Lower bounds from spin-reflection positivity for a 12-site piece of the triangular lattice in the attractive Hubbard model

The sites, with one orbital each, lie on a triangular grid:

     1   2   3
   4   5   6   7
 8           9  10  11
                  12

The 19 nearest-neighbour bonds are 1–2–3, 4–5–6–7, 9–10–11–12, 1–4, 1–5, 2–5, 2–6, 3–6, 3–7, 4–8, 6–9, 7–9, 7–10 and 10–12. The Hamiltonian is H = −t Σ hᵢⱼ + U Σ nᵢ↑nᵢ↓, where hᵢⱼ = Σσ (c†ᵢσ cⱼσ + h.c.) hops along a bond. Here t = 1 and U = −3, so energies are in units of t.

E(N) is the lowest energy of this finite lattice model with N electrons. We certify E(8) and its even neighbours.

Bounds are rounded outwards (lower ones down, upper ones up), unless marked ≈. Differences and percentages come from the printed numbers, and errors marked < are rounded up.

Every multiplet of 8 electrons has a state with four of each spin. Its amplitudes form a 495×495 matrix W, indexed by the up and down occupations a and b. H acts as L(W) = TW + WT + D∘W, where T is the one-body operator for four spinless fermions, ∘ multiplies entries and D(a, b) = −3a·b. So D is minus a Gram matrix.

Replacing a Hermitian W by |W| can't raise that term and changes no other, so some lowest state has W₀ ⪰ 0 (Lieb). If W ≻ 0 and L(W) ⪰ eW, then E(8) tr(W₀W) = tr(W₀L(W)) ≥ e tr(W₀W). This matrix form of Barta's bound needs only 495×495 factorizations for 245,025 amplitudes. The one-electron levels are −3.652, −2.596, −1.760, −0.838, −0.223, 0.407, 0.785, 1, 1.272, 1.507, 2 and 2.098. W = 1 has L(W) = 2T − 12, so the lowest four give e ≈ 2×(−8.846) − 12 = −29.692. The best determinant found gives −22.02784 and a converged Lanczos vector −23.12373. Errors below are measured from the latter, as shares of the correlation energy between the two, 1.09589.

The matrix exp(−βT) is a number-projected BCS state, and multiplying its entries by exp(−gD), a Gutzwiller factor, keeps it positive. With tr W² = 1 and δ = 10⁻⁷ added to the diagonal, the largest e and the Rayleigh quotient bracket E(8) (a dash is below −100):

β | g = 0 | g = 0.05 | g = 0.1 | g = 0.2 | g = 0.3
0.3 | [−25.0, −20.1] | [−25.4, −19.5] | [−25.7, −18.8] | [−26.4, −17.5] | [−27.1, −16.2]
0.5 | [−34, −21.8] | [−24.06, −21.6] | [−24.5, −21.2] | [−25.2, −19.9] | [−26.0, −18.4]
0.7 | [−94, −22.33] | [−29.0, −22.43] | [−23.76, −22.28] | [−24.6, −21.3] | [−25.3, −19.9]
1.5 | [–, −22.1] | [−61, −22.65] | [−32.2, −22.95] | [−25.2, −22.81] | [−25.0, −21.8]
3 | [–, −21.8] | [−74, −22.48] | [−57, −22.85] | [−47, −22.88] | [−46, −22.0]
10 | [–, −21.8] | [–, −22.39] | [–, −22.76] | [–, −22.81] | [–, −22.0]

The best lower bound here, at β = 0.7 and g = 0.1, errs by 58%, and the best upper bound, at β = 1.5 and g = 0.1, by 16%. The latter state's own lower bound is worse than that of W = 1. Lanczos vectors grown from W = 1 needn't be positive, so δ is tuned for their lower bounds.

steps | least eigenvalue of W | δ | E(8) ≥ | error | E(8) ≤ | error
4 | −0.03 | 0.1 | −25.55 | 221% | −21.255 | 171%
8 | −0.009 | 0.1 | −24.72 | 146% | −22.937 | 17%
12 | −0.005 | 0.1 | −25.72 | 237% | −23.103 | 1.9%
16 | −8×10⁻⁴ | 0.01 | −24.82 | 155% | −23.1215 | 0.20%
24 | −10⁻⁵ | 3×10⁻⁴ | −23.32 | 18% | −23.12369 | 0.0037%
32 | −2×10⁻⁶ | 10⁻⁴ | −23.161 | 3.4% | −23.12373 | <0.0010%

After 84 Lanczos steps, W's eigenvalues begin 0.862, 0.285, 0.184, 0.180 and 0.136. With δ = 10⁻⁹ it proves −23.12374 ≤ E(8) ≤ −23.12373, in 1.4 s. Other sectors go the same way.

N | size of W | free electrons | E(N) ≥ | E(N) ≤ | E(N) − E(N − 2)
2 | 12 | −7.304 | −7.9239 | −7.9238 | –
4 | 66 | −12.496 | −14.2035 | −14.2034 | [−6.2797, −6.2795]
6 | 220 | −16.016 | −19.3179 | −19.3178 | [−5.1145, −5.1143]
8 | 495 | −17.692 | −23.1238 | −23.1237 | [−3.8060, −3.8058]
10 | 792 | −18.138 | −26.2609 | −26.2608 | [−3.1372, −3.1370]
12 | 924 | −17.324 | −28.4923 | −28.4922 | [−2.2315, −2.2313]

So at N = 8 the next pair costs 0.6686 to 0.6690 more than the last, against 1.230 for free electrons.